Tsirelson's bound for a Bell operator with 4 + 4 observables

Hermitian operators Aᵢ on one system and Bⱼ on another all square to 1. Let E₀ be the least mean of H over all such operators and all states. Does the bound for numbers ±1 still hold?
  (a) H = A₁(B₁ + 2B₂ + 2B₃ + B₄) + A₂(2B₁ + B₂ − 2B₃ + B₄) + A₃(B₁ − B₃ − B₄) + A₄(B₂ + B₄)
  (b) H = A₁(B₁ + 2B₂ + B₃ + 2B₄) + A₂(B₁ − B₂ − B₃ + B₄) + A₃(B₁ + B₃ − 2B₄) + A₄(2B₂ − B₄)
  (c) H = A₁(B₁ + B₂ + B₃ + B₄) + A₂(B₁ + B₂ + B₃ − B₄) + A₃(B₁ − B₃ − B₄) + A₄(B₂ − B₄)

Bounds are rounded outwards (lower ones down, upper ones up). Percentages come from the rounded numbers as printed.

(a) Write H = Σ AᵢCᵢ. With numbers ±1, the best A's give −Σ|Cᵢ|, and B₁ = 1 loses nothing. The signs of the B's give Σ|Cᵢ| = 11 for ++++, 5 for +++−, 11 for ++−+, 7 for ++−−, 3 for +−++, 5 for +−+−, 7 for +−−+, 11 for +−−−. So classically H ≥ −11.

For operators, with braces for anticommutators,
  C₁² = 10 + 2{B₁, B₂} + 2{B₁, B₃} + {B₁, B₄} + 4{B₂, B₃} + 2{B₂, B₄} + 2{B₃, B₄}
  C₂² = 10 + 2{B₁, B₂} − 4{B₁, B₃} + 2{B₁, B₄} − 2{B₂, B₃} + {B₂, B₄} − 2{B₃, B₄}
  C₃² = 3 − {B₁, B₃} − {B₁, B₄} + {B₃, B₄}
  C₄² = 2 + {B₂, B₄}
Weights are chosen roughly in proportion to 1/√⟨Cᵢ²⟩ at a numerical minimum of ⟨H⟩. The anticommutators cancel or fit into squares: W = C₁² + C₂² + 2C₃² + 2C₄² = 30 + 4{B₁, B₂} − 4{B₁, B₃} + {B₁, B₄} + 2{B₂, B₃} + 5{B₂, B₄} + 2{B₃, B₄} = 54 − [(2B₁ − B₂ + 2B₃ − B₄)² + (B₁ − 2B₂ + B₄)² + 4(B₂ − B₄)²] ≤ 54. As ⟨AᵢCᵢ⟩² ≤ ⟨Cᵢ²⟩, Cauchy–Schwarz gives ⟨H⟩² ≤ (1 + 1 + 1/2 + 1/2)·54 = 162, and E₀ ≥ −9√2 ≥ −12.7280.

In a singlet, spin components along unit vectors a and b have the mean product −a·b, so an Aᵢ along Cᵢ gives minus its length. With Pauli matrices Z and X, take B₁ = Z, B₂ = (1/2)Z + (√3/2)X, B₃ = −(1/2)Z + (√3/2)X, B₄ = (1/2)Z + (√3/2)X. Then
  C₁ = (3/2)Z + (5√3/2)X, of length √21
  C₂ = 4Z, of length 4
  C₃ = Z − √3 X, of length 2
  C₄ = Z + √3 X, of length 2
and ⟨H⟩ = −8 − √21 ≤ −12.5825, which breaks the classical bound.

Hence −12.7280 ≤ E₀ ≤ −12.5825, a gap of 9.2% of the trial state's violation of the classical bound (12.5825 − 11 = 1.5825).

(b) The signs of the B's give Σ|Cᵢ| = 7 for ++++, 11 for +++−, 9 for ++−+, 5 for ++−−, 7 for +−++, 7 for +−+−, 9 for +−−+, 9 for +−−−. So classically H ≥ −11.

For operators,
  C₁² = 10 + 2{B₁, B₂} + {B₁, B₃} + 2{B₁, B₄} + 2{B₂, B₃} + 4{B₂, B₄} + 2{B₃, B₄}
  C₂² = 4 − {B₁, B₂} − {B₁, B₃} + {B₁, B₄} + {B₂, B₃} − {B₂, B₄} − {B₃, B₄}
  C₃² = 6 + {B₁, B₃} − 2{B₁, B₄} − 2{B₃, B₄}
  C₄² = 5 − 2{B₂, B₄}
Then W = 3C₁² + 4C₂² + 3C₃² + 4C₄² = 84 + 2{B₁, B₂} + 2{B₁, B₃} + 4{B₁, B₄} + 10{B₂, B₃} − 4{B₃, B₄} = 117 − [(1/5)(−4B₁ + 4B₃ + 5B₄)² + (1/5)(2B₁ − 5B₂ + 3B₃)² + 7(B₂ − B₃)²] ≤ 117. So ⟨H⟩² ≤ (1/3 + 1/4 + 1/3 + 1/4)·117 = 273/2, and E₀ ≥ −√546/2 ≥ −11.6834.

Take B₁ = Z, B₂ = (4/5)Z + (3/5)X, B₃ = (3/5)Z + (4/5)X, B₄ = −X. Then
  C₁ = (16/5)Z, of length 16/5
  C₂ = −(2/5)Z − (12/5)X, of length 2√37/5
  C₃ = (8/5)Z + (14/5)X, of length 2√65/5
  C₄ = (8/5)Z + (11/5)X, of length √185/5
and ⟨H⟩ ≤ −11.5783, which breaks the classical bound.

Hence −11.6834 ≤ E₀ ≤ −11.5783, a gap of 18% of the trial state's violation of the classical bound (11.5783 − 11 = 0.5783).

(c) The signs of the B's give Σ|Cᵢ| = 7 for ++++, 9 for +++−, 3 for ++−+, 7 for ++−−, 5 for +−++, 3 for +−+−, 5 for +−−+, 5 for +−−−. So classically H ≥ −9.

For operators,
  C₁² = 4 + {B₁, B₂} + {B₁, B₃} + {B₁, B₄} + {B₂, B₃} + {B₂, B₄} + {B₃, B₄}
  C₂² = 4 + {B₁, B₂} + {B₁, B₃} − {B₁, B₄} + {B₂, B₃} − {B₂, B₄} − {B₃, B₄}
  C₃² = 3 − {B₁, B₃} − {B₁, B₄} + {B₃, B₄}
  C₄² = 2 − {B₂, B₄}
Then W = 4C₁² + 3C₂² + 5C₃² + 5C₄² = 53 + 7{B₁, B₂} + 2{B₁, B₃} − 4{B₁, B₄} + 7{B₂, B₃} − 4{B₂, B₄} + 6{B₃, B₄} = 92 − [(2/3)(2B₁ + 2B₂ − 3B₃ + 3B₄)² + (2B₁ − 3B₂ + B₃)² + (1/30)(−11B₁ + 10B₂)² + (3/10)B₁²] ≤ 92. So ⟨H⟩² ≤ (1/4 + 1/3 + 1/5 + 1/5)·92 = 1357/15, and E₀ ≥ −9.5114.

Take B₁ = Z, B₂ = Z, B₃ = (3/5)Z + (4/5)X, B₄ = −(3/5)Z + (4/5)X. Then
  C₁ = 2Z + (8/5)X, of length 2√41/5
  C₂ = (16/5)Z, of length 16/5
  C₃ = Z − (8/5)X, of length √89/5
  C₄ = (8/5)Z − (4/5)X, of length 4√5/5
and ⟨H⟩ = −16/5 − 4√5/5 − 2√41/5 − √89/5 ≤ −9.4369, which breaks the classical bound.

Hence −9.5114 ≤ E₀ ≤ −9.4369, a gap of 17% of the trial state's violation of the classical bound (9.4369 − 9 = 0.4369).